Gap of a frustration-free condensate with 3 modes

N bosons with annihilators a, b, c have the Hamiltonian H/N, where H = B₁†B₁ + B₂†B₂ + B₃†B₃ + B₄†B₄ and
B₁ = 2a² − ab
B₂ = 4a² − b²
B₃ = a² − c²
B₄ = bc − 2c²
Bound the least nonzero level Δ as N → ∞.

All bounds are rounded outwards (lower ones down, upper ones up). The percentage width comes from the printed bounds.

H is a sum of positive terms hᵢⱼ, one for each pair of particles. On monomials in the creation operators it acts by differentiation, and is an integer matrix. Two particles: H = [[42,−2,−8,0,−2], [−4,1,0,0,0], [−8,0,2,0,0], [0,0,0,1,−4], [−2,0,0,−2,10]] on a²,ab,b²,bc,c²; and H = 0 on any other pair. So a pair term has norm at most 43.836.

Upper bounds. A condensate φ on which every B vanishes has zero energy. Move one boson to an eigenvector of the weighted sum of ∇B∇Bᵀ/|φ|². That state is an eigenstate of H/N up to an error of order 1/√N, so each nonzero eigenvalue x is at least Δ. For example, by amplitudes a:b:c,
1:2:1 has [[36,−17,−2], [−17,9,−1], [−2,−1,4]]/3, x(3x² − 49x + 70) = 0, so Δ ≤ (49 − √1561)/6 ≤ 1.5818.

Lower bounds. H² sums products of pair terms that coincide (≥ 0), share one particle (T) or are disjoint (R ≥ 0). If T + tR ≥ κH for n particles and some fixed t, averaging over the n-subsets of N particles gives T + tR(n − 3)/(N − 3) ≥ κH(N − 2)/(n − 2). For large N the left side is at most H², so Δ ≥ κ/(n − 2). For n = 3, κ is the least generalized eigenvalue away from the zero mode. On the class of connected states on which H acts:
a³,a²b,a²c,ab²,abc,ac²,b³,b²c,bc²,c³: H = [[126,−4,0,−8,0,−2,0,0,0,0], [−12,44,0,−4,0,0,−24,0,−2,0], [0,0,42,0,−2,0,0,−8,0,−6], [−24,−4,0,4,0,0,0,0,0,0], [0,0,−4,0,2,−4,0,0,0,0], [−6,0,0,0,−2,10,0,0,0,0], [0,−8,0,0,0,0,6,0,0,0], [0,0,−8,0,0,0,0,4,−4,0], [0,−2,0,0,0,0,0,−4,12,−12], [0,0,−2,0,0,0,0,0,−4,30]], T = [[10608,−476,0,−672,0,−168,96,0,8,0], [−1428,338,0,44,0,16,−144,0,−8,24], [0,0,8,0,−2,8,0,−16,48,−120], [−2016,44,0,138,0,32,0,0,0,0], [0,0,−4,0,2,−4,0,0,0,0], [−504,16,8,32,−2,8,0,0,0,0], [96,−48,0,0,0,0,24,0,0,0], [0,0,−16,0,0,0,0,10,−20,48], [24,−8,48,0,0,0,0,−20,82,−372], [0,8,−40,0,0,0,0,16,−124,624]], κ = −1.019
That proves nothing.

Lower bounds on Δ as n grows. Knabe's version uses only the n-particle gap ε and the pair term's norm, and the other columns are κ/(n − 2):
n | largest matrix | gap ε of H ≥ | Knabe (ε − 43.836)/(n − 2) | t = 0 | t = 1 | t = 100 | seconds
3 | 10 | 0.4599 | none | fails (≈ −1.0) | fails (≈ −1.0) | fails (≈ −1.0) | 0.01
4 | 15 | 0.782 | none | fails (≈ −0.35) | fails (≈ −0.035) | 1.05 | 0.02
5 | 21 | 1.156 | none | fails (≈ −0.13) | 0.0576 | 1.35 | 0.02
7 | 36 | 2.081 | none | fails (≈ −0.0067) | 0.152 | 1.490 | 0.02
10 | 66 | 3.939 | none | 0.0291 | 0.269 | 1.542 | 0.03
15 | 136 | 8.35 | none | 0.0528 | 0.450 | 1.563 | 0.09
25 | 351 | 22.17 | none | 0.0758 | 0.782 | 1.5732 | 0.9

So 1.5732 ≤ Δ ≤ 1.5818, a width of 0.54% of the upper bound. A worst state (uncertified) at n = 25, t = 100 has mean composition 16:65:19%, against 17:67:17% (100% in all before rounding) for the best condensate above.